An electron in a nanocrystal of cubic symmetry with 38 facets

In nm, the crystal is cut out by x ≤ 5, x + y + z ≤ 10 and 3x + y + z ≤ 19, with their images under every permutation and sign change of x, y and z. Bound the lowest eigenvalue λ of the continuum −∇² with hard walls, and the confinement energy 38.1λ/m meV for an effective mass of m = 0.067 electron masses.

Bounds are rounded outwards (lower ones down, upper ones up). Gaps, percentages and energies in meV come from the printed bounds.

facet | copies | corners | area | distance from (0, 0, 0) | copies×area/distance
x = 5 | 6 | (5, 0, −4), (5, 4, 0), (5, 0, 4), (5, −4, 0) | 32 | 5 | 192/5
x + y + z = 10 | 8 | (9/2, 9/2, 1), (1, 9/2, 9/2), (9/2, 1, 9/2) | 49√3/8 | 10√3/3 | 147/10
3x + y + z = 19 | 24 | (5, 4, 0), (19/4, 19/4, 0), (9/2, 9/2, 1), (9/2, 1, 9/2), (19/4, 0, 19/4), (5, 0, 4) | 17√11/8 | 19√11/11 | 561/19

The volume is 320 + 490/3 + 323 = 2419/3, and a ball of that volume has a lower level (Faber–Krahn), so λ ≥ 0.2960. A trial state that is constant on scaled copies of the surface gives λ ≤ π²Σ(area/distance)/(3×volume) ≈ π²×82.626/(3×806.33), at most 0.3372.

The section at height z or −z has the area S = 99 − 2z − z² for 0 ≤ z ≤ 1, 98 − 2z² for 1 ≤ z ≤ 4, 358/3 − 32z/3 − 2z²/3 for 4 ≤ z ≤ 9/2, −722/3 + 532z/3 − 74z²/3 for 9/2 ≤ z ≤ 19/4 and 722 − 228z + 18z² for 19/4 ≤ z ≤ 5. By Faber–Krahn in the plane it costs at least V = (2.4048255…)²π/S, so the lowest level of −f″ + Vf is a lower bound. With each slab's least V, integrate −f″ + Vf = 0.295f downwards from f(5) = 0:

down to z | largest S | V ≥ | −f′/f
4.75 | 45.13 | 0.402 | 4.01
4.5 | 57.83 | 0.314 | 2.00
4.25 | 61.96 | 0.293 | 1.34
4 | 66.00 | 0.275 | 0.997
3.75 | 69.875 | 0.260 | 0.791
3.5 | 73.50 | 0.247 | 0.650
3.25 | 76.88 | 0.236 | 0.547
3 | 80.00 | 0.227 | 0.466
2.75 | 82.88 | 0.219 | 0.400
2.5 | 85.50 | 0.212 | 0.345
2.25 | 87.88 | 0.206 | 0.297
2 | 90.00 | 0.201 | 0.254
1.75 | 91.88 | 0.197 | 0.216
1.5 | 93.50 | 0.194 | 0.181
1.25 | 94.88 | 0.191 | 0.148
1 | 96.00 | 0.189 | 0.117
0.75 | 96.94 | 0.187 | 0.088
0.5 | 97.75 | 0.185 | 0.059
0.25 | 98.44 | 0.184 | 0.031
0 | 99.00 | 0.183 | 0.0024

With no node and f still growing at the middle, λ ≥ 0.295. Among states even under x → −x, y → −y and z → −z, Liu's Crouzeix–Raviart bound (14286 faces) puts the first two levels above 0.296 and 0.941. Given the second, Lehmann–Goerisch turns each Ritz upper bound into a lower one, here with polynomials on 113 tetrahedra:

degree | functions | lower | upper | gap/upper | time
2 | 158 | 0.3087 | 0.3147 | 1.9% | 40 ms
3 | 521 | 0.31055 | 0.31078 | 0.074% | 90 ms
4 | 1224 | 0.310617 | 0.310685 | 0.022% | 0.2 s
6 | 4102 | 0.310643 | 0.310656 | 0.0042% | 1.1 s

With 0.310643 ≤ λ ≤ 0.310656, the energy is 176.649 to 176.657 meV, of which Faber–Krahn proves 95% and the slices 95%. The lowest level that is odd under x → −x lies in [0.62955, 0.62980], by the same method, so it is 181.34 to 181.50 meV higher.